Lehmann's bounds on two ³A₁′ levels of H₆⁴⁺ (centred trigonal bipyramid, R = 2 bohr)

Two electrons move in the continuum around fixed nuclei: H(2) and H(3) are the poles of a trigonal bipyramid and H(4), H(5) and H(6) its equator, all at a distance R from H(1) at its centre, where R = 2. In atomic units Ĥ = h₁ + h₂ + 1/r₁₂, with h = −∇²/2 − 1/r_H(1) − 1/r_H(2) − 1/r_H(3) − 1/r_H(4) − 1/r_H(5) − 1/r_H(6). Energies omit the nuclear repulsion, 5·1/2 + 6·1/2.8284 + 3·1/3.4641 + 1/4 ≈ 5.737. The point group is D3h, with H(1) at (0, 0, 0), H(2) at (0, 0, 2.00) and H(4) at (2.00, 0, 0) and the others placed by symmetry. In the sector ³A₁′ (totally symmetric), the levels are E₀ ≤ E₁ ≤ …, with each multiplet counted once. Enclose the lowest few together.

Energy bounds are rounded outwards (lower ones and ρ down, upper ones up), and certified gaps are rounded up. The height above E₀ and its percentage come from the printed bounds.

The states of h below −0.86 are counted by the eigenvalues above 1 of its Birman–Schwinger kernel. Expanding that in 1224 Sturmians, with a bound on the rest, shows that eigenvalue number 27 is at most 0.962, so there are only 26: 6×a₁′ + 3×a₂″ + 5×e′ + 3×e″ + a₂′. Gaussian orbitals |i⟩ approximate those, and a₂″ + e′ + e″ more allow for correlation. Bounds on their residuals prove h ≥ Σ eᵢ|i⟩⟨i| − 0.86(1 − P), where P projects on all 31. These are the main ones used below, with their radius about the centre of charge, their mean inverse distance from each kind of centre (which shows where they sit) and their e:

orbital | √⟨r²⟩ | ⟨1/r_H(1)⟩ | ⟨1/r_H(2)⟩ | ⟨1/r_H(4)⟩ | e
1a₁′ | 1.39 | 1.12 | 0.51 | 0.50 | −2.9667
1e′ | 2.09 | 0.57 | 0.39 | 0.59 | −2.2320
2a₁′ | 2.37 | 0.53 | 0.73 | 0.40 | −1.9197
3a₁′ | 2.4 | 0.77 | 0.37 | 0.53 | −1.8495
2e′ | 2.6 | 0.46 | 0.35 | 0.45 | −1.5555
4a₁′ | 3.7 | 0.35 | 0.30 | 0.36 | −1.1474
5a₁′ | 4.1 | 0.38 | 0.30 | 0.28 | −1.0467
6a₁′ | 4.4 | 0.29 | 0.29 | 0.27 | −0.9851

Without repulsion a configuration has its bare energy, the sum of its e. A state with an electron outside P is only known to lie above −2.9667 − 0.86 = −3.8267, a ceiling on every bound from these orbitals. Bazley's projection restores part of the repulsion: by Cauchy–Schwarz, 1/r₁₂ is at least the operator that is (Q r₁₂ Q)⁻¹ on a set Q of configurations and 0 elsewhere, so that replacement lowers every level.

Alone in Q, a configuration is lifted by 1/⟨r₁₂⟩, which is less than its true ⟨1/r₁₂⟩, while the others stay at their bare energies. The lowest few are:

sector | configuration | bare | ⟨r₁₂⟩ | bare + 1/⟨r₁₂⟩ | ⟨1/r₁₂⟩
³A₁′ | 1a₁′ 2a₁′ | −2.9667 − 1.9197 = −4.8864 | 2.613 | −4.50 | 0.432
³A₁′ | 1a₁′ 3a₁′ | −2.9667 − 1.8495 = −4.8162 | 2.636 | −4.44 | 0.431
³A₁′ | 1a₁′ 4a₁′ | −2.9667 − 1.1474 = −4.1141 | 3.753 | −3.85 | 0.314
³A₁′ | 1a₁′ 5a₁′ | −2.9667 − 1.0467 = −4.0134 | 4.018 | −3.76 | 0.300
³A₁′ | 1a₁′ 6a₁′ | −2.9667 − 0.9851 = −3.9518 | 4.379 | −3.72 | 0.271
³A₁′ | 1e′ 2e′ | −2.2320 − 1.5555 = −3.7875 | 3.618 | −3.51 | 0.314
³A₁′ | 2a₁′ 3a₁′ | −1.9197 − 1.8495 = −3.7692 | 3.205 | −3.46 | 0.357

That projection supplies a ρ ≤ Eₙ. Take the lowest n Ritz functions ψ of K correlated Gaussians, with upper bounds λ and residuals r = (Ĥ − λ)ψ. If their matrix of (Ĥ − x)(Ĥ − ρ) has k negative eigenvalues, then at least k levels lie between x and ρ, so Eₙ₋ₖ > x. That is Lehmann's bound. Even with half its kinetic energy, h is certified to stay above −3.7. So with T the electrons' kinetic energy and any s > 0, Ĥ + c ≥ (T + s)/2 for c = 7.4 + s/2. Dividing the product by Ĥ + c gives a weighted bound, in which (ρ + c)μ takes the place of ‖r‖² when x is near λ, for a certified μ ≥ 2⟨r|(T + s)⁻¹|r⟩. For comparison, "one by one" estimates the gap from applying that to single functions from the top down, each taking as its ρ the better of the result for the level above and Bazley's bound on it.

³A₁′ has 6·5/2 (a₁′⊗a₁′) + 4·3/2 (a₂″⊗a₂″) + 6·5/2 (e′⊗e′) + 4·3/2 (e″⊗e″) = 42 configurations. With Q made from the lowest orbitals:

orbitals | size of Q | E₀ ≥ | E₁ ≥ | E₂ ≥
5 | 1 | −4.8162 | −4.5037 | −4.1141
8 | 4 | −4.5007 | −4.4360 | −4.1141
13 | 7 | −4.4967 | −4.4309 | −4.1141
18 | 19 | −4.4903 | −4.4249 | −3.9518
26 | 31 | −4.4875 | −4.4229 | −3.8409
27 | 34 | −4.4845 | −4.4226 | −3.8405
31 | 42 | −4.4843 | −4.4204 | −3.8399

Take n = 2, ρ = −3.84, s = 2 and c = 8.4. In brackets is each Ritz value's gap to its weighted lower bound, with both rounded outwards:

K | λ₀ | λ₁ | seconds
4 | −4.390 (1.075) | −4.292 (0.739) | 0.6
8 | −4.438 (0.384) | −4.373 (0.376) | 1.6
16 | −4.460 (0.115) | −4.393 (0.136) | 3.8
32 | −4.467 (0.029) | −4.400 (0.032) | 14
64 | −4.4685 (0.0060) | −4.4019 (0.0061) | 48
128 | −4.46884 (0.00101) | −4.40221 (0.00100) | 190

At K = 128, the certified gaps compare with the estimates from the matrix's diagonal alone:

level | ‖r‖²/(ρ − λ) | unweighted gap | μ(ρ + c)/(ρ − λ) | weighted gap | one by one
E₀ | 0.0811/0.62884 ≈ 0.13 | 0.13 | 0.000138·4.56/0.62884 ≈ 0.0010 | 0.00101 | 0.0084
E₁ | 0.0743/0.56221 ≈ 0.13 | 0.14 | 0.000123·4.56/0.56221 ≈ 0.0010 | 0.00100 | 0.0010

level | leading configurations (uncertified) | best enclosure | height above E₀
E₀ | 1a₁′ 2a₁′ 98% | [−4.46985, −4.46884] | —
E₁ | 1a₁′ 3a₁′ 97% | [−4.40321, −4.40221] | [0.06563, 0.06764] (±1.5%)